Classical Heisenberg spins on the bcc lattice, with J₁, J₂, J₃ and J₄

The infinite bcc lattice consists of the integer points (x, y, z) with all three coordinates even or all odd, with metric R² = x² + y² + z². Each site has a classical unit vector S in three dimensions, and H = Σ J Sᵢ·Sⱼ, counting each pair once, with couplings labelled by symmetry class.

class | R² | example | pairs per site
1 | 3 | (0,0,0) to (1,1,1) | 4
2 | 4 | (0,0,0) to (2,0,0) | 3
3 | 8 | (0,0,0) to (2,2,0) | 6
4 | 11 | (0,0,0) to (3,1,1) | 12

Bound the ground-state energy per site, E₀, for (J₁, J₂, J₃, J₄) = (10, 7, −4, −3), (2, 2, 2, 1), (−8, 2, −2, −3) and (10, 4, 5, 1).

Decimal bounds are rounded outwards (lower ones down, upper ones up). Gaps come from the printed bounds.

The Luttinger–Tisza method relaxes |S| = 1 on every site to ⟨|S|²⟩ = 1 on average. The energy is then a quadratic form in Fourier modes, so E₀ ≥ min λ(k), where λ is Λ = ½ Σ J e^(ik·r), summed over the separations r. Here k·r = ux + vy + wz.
Λ = 4J₁ cos u cos v cos w + J₂(cos 2u + cos 2v + cos 2w) + 2J₃(cos 2u cos 2v + cos 2u cos 2w + cos 2v cos 2w) + 4J₄(cos 3u cos v cos w + cos u cos 3v cos w + cos u cos v cos 3w)

Symmetric points of the zone give:
k₁ = (0°, 0°, 0°): 4J₁ + 3J₂ + 6J₃ + 12J₄
k₂ = (180°, 0°, 0°): 3J₂ + 6J₃ − 4J₁ − 12J₄
k₃ = (90°, 90°, 0°): −J₂ − 2J₃
k₄ = (90°, 90°, 90°): 6J₃ − 3J₂

For (10, 7, −4, −3), in terms of each class's mean C = ⟨Sᵢ·Sⱼ⟩, the energy per site is E = 40C₁ + 21C₂ − 24C₃ − 36C₄ ≥ −121. A squared sum of the spins a, b, c, … of a cluster is never negative, and averaging it over the cluster's symmetry images constrains these means. Brackets give the classes of its pairs. Elaborate squares can do better than simple ones, but are listed only where they match the best bound from λ.
On the rectangle a (2,0,0), b (0,2,0), c (1,−1,1), d (−1,1,1) [ac, bd in class 1; ab, cd in 3; ad, bc in 4], ⟨|b + d − a − c|²⟩ = 4 + 4C₁ − 4C₃ − 4C₄, so L₁ = 1 + C₁ − C₃ − C₄ ≥ 0.
On the tetrahedron a (3,1,−1), b (0,0,0), c (0,2,0), d (3,1,1) [ad, bc in 2; ab, ac, bd, cd in 4], ⟨|b + c − a − d|²⟩ = 4 + 4C₂ − 8C₄, so L₂ = 1 + C₂ − 2C₄ ≥ 0.
On the tetrahedron a (0,0,0), b (2,0,0), c (1,−1,1), d (1,1,1) [ac, ad, bc, bd in 1; ab, cd in 2], ⟨|a + b + c + d|²⟩ = 4 + 8C₁ + 4C₂, so L₃ = 1 + 2C₁ + C₂ ≥ 0. So E + 45 = 24L₁ + 6L₂ + 8L₃ + 7(1 + C₂) ≥ 0.
In floating point, λ = 1, −7, 1, −45 at the symmetric points. The least found is −45, at k₄.
Coplanar spins at azimuth k·r on the site at r, with k = (90°, 90°, 90°), all at polar angle 90° (as whenever none is given), have C = (0, −1, 1, 0) and E = −45. So E₀ = −45. Relative to the size of the upper bound, the gaps were 169% (bonds) and 0 (squares). The lower bound used only ⟨|S|²⟩ = 1, so it holds for every mode. The uniform mode has eigenvalue 1, so at magnetization M, E ≥ −45 + 46M², and a field h ≥ 92, which adds −hM, saturates the spins.

For (2, 2, 2, 1), E = 8C₁ + 6C₂ + 12C₃ + 12C₄ ≥ −38.
On a (0,0,0), b (2,2,0), c (1,−1,1), d (−1,1,1), e (2,0,2), f (0,2,2) [ac, ad, ce, df in 1; ab, ae, af, be, bf, cd, ef in 3; bc, bd, cf, de in 4], ⟨|a + b + c + d + e + f|²⟩ = 6 + 8C₁ + 14C₃ + 8C₄, so L₄ = 3 + 4C₁ + 7C₃ + 4C₄ ≥ 0.
On the octahedron a (1,1,−1), b (0,0,0), c (2,0,0), d (0,2,0), e (2,2,0), f (1,1,1) [ab, ac, ad, ae, bf, cf, df, ef in 1; af, bc, bd, ce, de in 2; be, cd in 3], ⟨|a + b + c + d + e + f|²⟩ = 6 + 16C₁ + 10C₂ + 4C₃, so L₅ = 3 + 8C₁ + 5C₂ + 2C₃ ≥ 0.
On the square a (0,0,0), b (2,0,0), c (0,2,0), d (2,2,0) [ab, ac, bd, cd in 2; ad, bc in 3], ⟨|a + b + c + d|²⟩ = 4 + 8C₂ + 4C₃, so L₆ = 1 + 2C₂ + C₃ ≥ 0.
On a (0,0,0), b (2,0,0), c (0,2,0), d (2,2,0), e (−1,1,1), f (1,1,3) [ae, ce in 1; ab, ac, bd, cd in 2; ad, bc, ef in 3; af, be, bf, cf, de, df in 4], ⟨|a + b + c + d + e + f|²⟩ = 6 + 4C₁ + 8C₂ + 6C₃ + 12C₄, so L₇ = 3 + 2C₁ + 4C₂ + 3C₃ + 6C₄ ≥ 0. So E + 23/3 = (29/26)L₄ + (5/39)L₅ + (1/6)L₆ + (49/39)L₇ ≥ 0.
Here λ = 38, −2, −6, 6 at the symmetric points. A numerical search suggests the line k = (q, q, 0). Along it, with t = cos 2q, λ = 12t² + 22t + 4, which is least at t = −11/12, where it is −73/12. The least found is −73/12, at k = (78.2°, 78.2°, 0°). A grid of N steps along each reciprocal period misses at most B(2π/N)²/8, where B sums bounds on Λ's second derivatives in those phases. With B = 138, the grids N = 8, 64, 8192 (refined only where needed, in interval arithmetic) have the least λ = −6, −6.0827, −73/12, and so prove E₀ ≥ −16.7, −6.25, −6.0834, in 0.9 s.
Coplanar spins with k = (78.2°, 78.2°, 0°) have C = (0.041819, −0.277575, −0.331002, −0.065034) and E ≤ −6.0833. So −6.0834 ≤ E₀ ≤ −6.0833. The gaps were 525% (bonds), 26% (squares) and 0.0016% (Luttinger–Tisza, all from the grid and rounding).

For (−8, 2, −2, −3), E = −32C₁ + 6C₂ − 12C₃ − 36C₄ ≥ −86. Better, E + 74 = 6L₂ + 32(1 − C₁) + 12(1 − C₃) + 24(1 − C₄) ≥ 0.
Here λ = −74, 62, 2, −18 at the symmetric points. The least found is −74, at k₁.
Collinear spins with k = (0°, 0°, 0°) have C = (1, 1, 1, 1) and E = −74. So E₀ = −74. The gaps were 16% (bonds) and 0 (squares).

For (10, 4, 5, 1), E = 40C₁ + 12C₂ + 30C₃ + 12C₄ ≥ −94.
On the octahedron a (1,1,−1), b (2,0,0), c (0,2,0), d (1,−1,1), e (−1,1,1), f (0,0,2) [ab, ac, bd, ce, df, ef in 1; ad, ae, bc, bf, cf, de in 3; af, be, cd in 4], ⟨|a + b + c + d + e + f|²⟩ = 6 + 12C₁ + 12C₃ + 6C₄, so L₈ = 1 + 2C₁ + 2C₃ + C₄ ≥ 0.
On a (0,0,0), b (2,2,0), c (−1,1,1), d (1,1,1), e (2,0,2), f (0,2,2) [ac, ad, bd, cf, de, df in 1; cd in 2; ab, ae, af, be, bf, ef in 3; bc, ce in 4], ⟨|a + b + c + d + e + f|²⟩ = 6 + 12C₁ + 2C₂ + 12C₃ + 4C₄, so L₉ = 3 + 6C₁ + C₂ + 6C₃ + 2C₄ ≥ 0. So E + 94/5 = (94/55)L₅ + (14/55)L₇ + (28/5)L₈ + (134/55)L₉ ≥ 0.
Here λ = 94, −10, −14, 18 at the symmetric points. A numerical search suggests the line k = (2q, q, 0). Along it, with t = cos q, λ = 128t⁷ + 160t⁶ − 160t⁵ − 128t⁴ + 120t³ + 16t² − 36t − 6, which is least at t = 1/2. The least found is −29/2, at k = (120°, 60°, 0°). With B = 270, the grids N = 8, 64, 8192 have the least λ = −14.4142, −14.4984, −29/2, and so prove E₀ ≥ −35.3, −14.83, −14.5001, in 2 s.
Coplanar spins with k = (120°, 60°, 0°) have C = (−1/4, 0, −1/4, 1/4) and E = −29/2. So −14.5001 ≤ E₀ ≤ −29/2. The gaps were 548% (bonds), 30% (squares) and 0.00069% (Luttinger–Tisza, all from the grid and rounding).